Ground-state bootstrap of a Kerr oscillator with two-photon driving

A bosonic mode a has, with no cut-off on the number of quanta,
  H = 0.25a†³a³ − 0.5a†²a² − 4a†a + 0.25(a†² + a²) + 0.25(a†³a + a†a³).
Bound its lowest eigenvalue E₀ on both sides.

Bounds, including derived ones, are rounded outwards (lower ones down, upper ones up). Widths and growth factors come from the printed numbers, and keep two significant digits.

Means are taken in a ground state, averaged over a → −a and complex conjugation, so they are real. The equation of motion is
  [a, H] = 0.75a†²a³ + 0.75a†²a − a†a² + 0.25a³ + 0.5a† − 4a
For y(m, n) = ⟨a†ᵐaⁿ⟩, stationarity is the recursion
  0.75(m − n) y(m + 2, n + 2) + 0.25(m − 3n) y(m + 2, n) + 0.25(m − n)(3m + 3n − 7) y(m + 1, n + 1) + 0.25(3m − n) y(m, n + 2) − 0.25n(3n − 1) y(m + 1, n − 1) + 0.25(m − n)(m² + mn + n² − 5m − 5n − 12) y(m, n) + 0.25m(3m − 1) y(m − 1, n + 1) − 0.25n(n − 1)² y(m, n − 2) + 0.25m(m − 1)² y(m − 2, n) = 0
Some of its first cases, as ⟨[O, H]⟩ = 0, are
  O = a²: 1.5⟨a†²a⁴⟩ + 0.5⟨a⁴⟩ − 0.5⟨a†a³⟩ + 1.5⟨a†²a²⟩ − 9⟨a²⟩ + 2.5⟨a†a⟩ + 0.5 = 0
  O = a†a³: 1.5⟨a†³a⁵⟩ + 2.5⟨a†²a⁴⟩ + 2⟨a†³a³⟩ − 0.5⟨a⁴⟩ − 9.5⟨a†a³⟩ + 6⟨a†²a²⟩ + 3⟨a†a⟩ = 0
  O = a⁴: 3⟨a†²a⁶⟩ + ⟨a⁶⟩ + 5⟨a†a⁵⟩ + 3⟨a†²a⁴⟩ − 16⟨a⁴⟩ + 11⟨a†a³⟩ + 9⟨a²⟩ = 0
  O = a†a⁵: 3⟨a†³a⁷⟩ + 0.5⟨a†a⁷⟩ + 11⟨a†²a⁶⟩ + 3.5⟨a†³a⁵⟩ − 0.5⟨a⁶⟩ − 11⟨a†a⁵⟩ + 17.5⟨a†²a⁴⟩ + 20⟨a†a³⟩ = 0
No operator lowers the ground energy, so ⟨O†[H, O]⟩ ≥ 0:
  O = a: −0.75⟨a†³a³⟩ − ⟨a†a³⟩ + ⟨a†²a²⟩ − 0.5⟨a²⟩ + 4⟨a†a⟩ ≥ 0
  O = a†: 0.75⟨a†³a³⟩ + ⟨a†a³⟩ + 1.25⟨a†²a²⟩ + 2⟨a²⟩ − 6⟨a†a⟩ − 4 ≥ 0
  O = a†a: −⟨a†a³⟩ − ⟨a²⟩ ≥ 0
  O = a²: −1.5⟨a†⁴a⁴⟩ − 2⟨a†²a⁴⟩ + 0.5⟨a†³a³⟩ − 2.5⟨a†a³⟩ + 9⟨a†²a²⟩ − 0.5⟨a²⟩ ≥ 0
  O = a†²: 1.5⟨a†⁴a⁴⟩ + 2⟨a†²a⁴⟩ + 11.5⟨a†³a³⟩ + 12.5⟨a†a³⟩ + 6⟨a†²a²⟩ + 14.5⟨a²⟩ − 39⟨a†a⟩ − 18 ≥ 0

For a short certificate, H equals −22.5 + Σ v†Gv, where the positive pivots of G's Gaussian elimination show that it is a sum of squares:
  v = (a², a†a, a†², 1), G = [0.069782, −0.16782, 0, 1.093; −0.16782, 0.6705, 0.05002, −3.753836; 0, 0.05002, 0.009718, −0.20984; 1.093, −3.753836, −0.20984, 21.936264], pivots ≈ 0.070, 0.27, 3.4×10⁻⁴, 0.069
    v†Gv = −0.1178(a†³a + a†a³) + 0.75a†²a² + 0.9832(a†² + a²) − 6.7983a†a + 21.9557
  v = (a†a², a, a†), G = [0.25, −0.75, 0.3678; −0.75, 2.254, −1.101; 0.3678, −1.101, 0.5443], pivots ≈ 0.25, 0.0040, 0.0018
    v†Gv = 0.25a†³a³ + 0.3678(a†³a + a†a³) − 1.25a†²a² − 0.7332(a†² + a²) + 2.7983a†a + 0.5443
So E₀ ≥ −22.5.

By themselves, squares O†O with O above degree 3 add nothing, since their leading terms can't cancel. They count in the rows that impose both ⟨O†O⟩ ≥ 0 and ⟨O†[H, O]⟩ ≥ 0. The table has the least and greatest ⟨H⟩ that the constraints allow, for all O up to a degree, from exactly checked semidefinite duals. The width between them is relative to 3.84, the best upper bound's gain over the best coherent state, whose energy is about −18.031.

constraints | free moments | lower | upper | width | seconds
squares only | 9 | −22.11 | none | — | 0.02
both, degree 3 | 11 | −22.11 | −16.44 | 1.5 | 0.04
both, degree 4 | 14 | −21.943 | −19.82 | 0.55 | 0.06
both, degree 5 | 17 | −21.928 | −21.854 | 0.019 | 0.09
both, degree 6 | 20 | −21.8739 | −21.859 | 0.0039 | 0.1
both, degree 7 | 23 | −21.87026 | −21.8617 | 0.0022 | 0.3
both, degree 8 | 26 | −21.86999670 | −21.86999669 | 2.6×10⁻⁹ | 0.6

A trial state with 70 oscillator states gives E₀ ≤ −21.86999669. With constraints left out at degree 5, each bound's distance from the opposite end of the best interval, [−21.86999670, −21.86999669], grows by the factor in brackets:

restriction | lower | upper
O above degree 3 only annihilates | −21.99 (×2.1) | −17.42 (×280)
O above degree 3 has at most one creation operator | −21.98 (×1.9) | −18.27 (×230)
⟨O†[H, O]⟩ ≥ 0 only to degree 4, stationarity kept | −21.929 (×1.0) | −20.51 (×85)
⟨O†O⟩ only to degree 4 | −21.935 (×1.1) | −21.59 (×18)

With ⟨H⟩ at most the trial state's energy, the constraints bound other means, beside uncertified values.

mean of | certified at degree 5 | an optimum with squares only
a†a | [4.81, 4.92] | 4.89
a†²a² | [19.80, 20.68] | 20.27
a†² + a² | [−7.70, −7.52] | −7.57

The best coherent state, rounded to a = 2i, gives E₀ ≤ −18.000. On the Fock states |2⟩, |4⟩, |6⟩, |8⟩, |10⟩,
  H = [−9, 1.5√3, 0, 0, 0; 1.5√3, −16, 1.25√30, 0, 0; 0, 1.25√30, −9, 3.5√14, 0; 0, 0, 3.5√14, 24, 6.75√10; 0, 0, 0, 6.75√10, 95],
and the vector (−0.2, 1, −0.78, 0.24, −0.04) gives E₀ ≤ −21.8633. The ratio ⟨a†²a²⟩/⟨a†a⟩² is in [0.817, 0.894], so the number distribution is narrower than Poisson's.